The least kinetic energy at given moments

(a) A state of a plane rotor has ⟨c⟩ = 4/9, ⟨c²⟩ = 19/36, ⟨c³⟩ = 1/3, ⟨c⁴⟩ = 29/72, ⟨c⁵⟩ = 5/18 and ⟨c⁶⟩ = 65/192, where c = cos θ and θ is its angle. Bound the least possible value T of ‖∇ψ‖² for such a state, with ‖ψ‖ = 1.
(b) As in (a), with ⟨c⟩ = 7/20, ⟨c²⟩ = 53/80, ⟨c³⟩ = 11/40, ⟨c⁴⟩ = 173/320, ⟨c⁵⟩ = 15/64 and ⟨c⁶⟩ = 601/1280.

Bounds are rounded outwards (lower ones down, upper ones up). Gaps and percentages come from the rounded numbers as printed.

(a) Every real W(θ) gives T ≥ ⟨W′ − W²⟩. For W = ΣaᵢWᵢ that is a·b − a·Ma, with bᵢ = ⟨Wᵢ′⟩ and Mᵢⱼ = ⟨WᵢWⱼ⟩, and it is largest at Ma = b/2.

Take W₁ = sin θ:
  b₁ = ⟨c⟩ = 4/9
  M₁₁ = ⟨−c² + 1⟩ = −19/36 + 1 = 17/36
The best field is W = (8/17) sin θ, so T ≥ ((8/17)·(4/9))/2 = 16/153 > 0.104575.

Add W₂ = c sin θ:
  b₂ = ⟨2c² − 1⟩ = 19/18 − 1 = 1/18
  M₁₂ = ⟨−c³ + c⟩ = −1/3 + 4/9 = 1/9
  M₂₂ = ⟨−c⁴ + c²⟩ = −29/72 + 19/36 = 1/8
The best field is W = (64/121 − 30c/121) sin θ, so T ≥ ((64/121)·(4/9) − (30/121)·(1/18))/2 = 241/2178 > 0.110651.

Add W₃ = c² sin θ:
  b₃ = ⟨3c³ − 2c⟩ = 1 − 8/9 = 1/9
  M₁₃ = ⟨−c⁴ + c²⟩ = −29/72 + 19/36 = 1/8
  M₂₃ = ⟨−c⁵ + c³⟩ = −5/18 + 1/3 = 1/18
  M₃₃ = ⟨−c⁶ + c⁴⟩ = −65/192 + 29/72 = 37/576
The best field is W = (224c²/1689 − 478c/1689 + 848/1689) sin θ, so T ≥ ((848/1689)·(4/9) − (478/1689)·(1/18) + (224/1689)·(1/9))/2 = 3377/30402 > 0.111078.

The given moments are those of ψ = 1 + c/2, as follows from ⟨cⁿ⁺²⟩/⟨cⁿ⟩ = (n + 1)/(n + 2) and odd moments vanishing on the bare measure. In those averages
  norm = ⟨c²/4 + c + 1⟩ = 1/8 + 1 = 9/8
  kinetic = ⟨−c²/4 + 1/4⟩ = −1/8 + 1/4 = 1/8
so T ≤ (1/8)/(9/8) = 1/9 < 0.111112.

So 0.111078 ≤ T ≤ 0.111112, a gap of 0.031% of the upper bound. The successive lower bounds 0.104575, 0.110651 and 0.111078 reach 94.1%, 99.59% and 99.969% of it.

(b) Take W₁ = sin θ:
  b₁ = ⟨c⟩ = 7/20
  M₁₁ = ⟨−c² + 1⟩ = −53/80 + 1 = 27/80
The best field is W = (14/27) sin θ, so T ≥ ((14/27)·(7/20))/2 = 49/540 > 0.0907.

Add W₂ = c sin θ:
  b₂ = ⟨2c² − 1⟩ = 53/40 − 1 = 13/40
  M₁₂ = ⟨−c³ + c⟩ = −11/40 + 7/20 = 3/40
  M₂₂ = ⟨−c⁴ + c²⟩ = −173/320 + 53/80 = 39/320
The best field is W = (356c/303 + 26/101) sin θ, so T ≥ ((26/101)·(7/20) + (356/303)·(13/40))/2 = 143/606 > 0.2359.

Add W₃ = c² sin θ:
  b₃ = ⟨3c³ − 2c⟩ = 33/40 − 7/10 = 1/8
  M₁₃ = ⟨−c⁴ + c²⟩ = −173/320 + 53/80 = 39/320
  M₂₃ = ⟨−c⁵ + c³⟩ = −15/64 + 11/40 = 13/320
  M₃₃ = ⟨−c⁶ + c⁴⟩ = −601/1280 + 173/320 = 91/1280
The best field is W = (−230c²/351 + 34c/27 + 77/162) sin θ, so T ≥ ((77/162)·(7/20) + (34/27)·(13/40) − (230/351)·(1/8))/2 = 4159/16848 > 0.2468.

The given moments are those of ψ = 1 + c/2 + c², as follows from ⟨cⁿ⁺²⟩/⟨cⁿ⟩ = (n + 1)/(n + 2) and odd moments vanishing on the bare measure. In those averages
  norm = ⟨c⁴ + c³ + 9c²/4 + c + 1⟩ = 3/8 + 9/8 + 1 = 5/2
  kinetic = ⟨−4c⁴ − 2c³ + 15c²/4 + 2c + 1/4⟩ = −3/2 + 15/8 + 1/4 = 5/8
so T ≤ (5/8)/(5/2) = 1/4 = 0.25.

So 0.2468 ≤ T ≤ 0.2500, a gap of 1.3% of the upper bound. The successive lower bounds 0.0907, 0.2359 and 0.2468 reach 36%, 94.4% and 98.7% of it.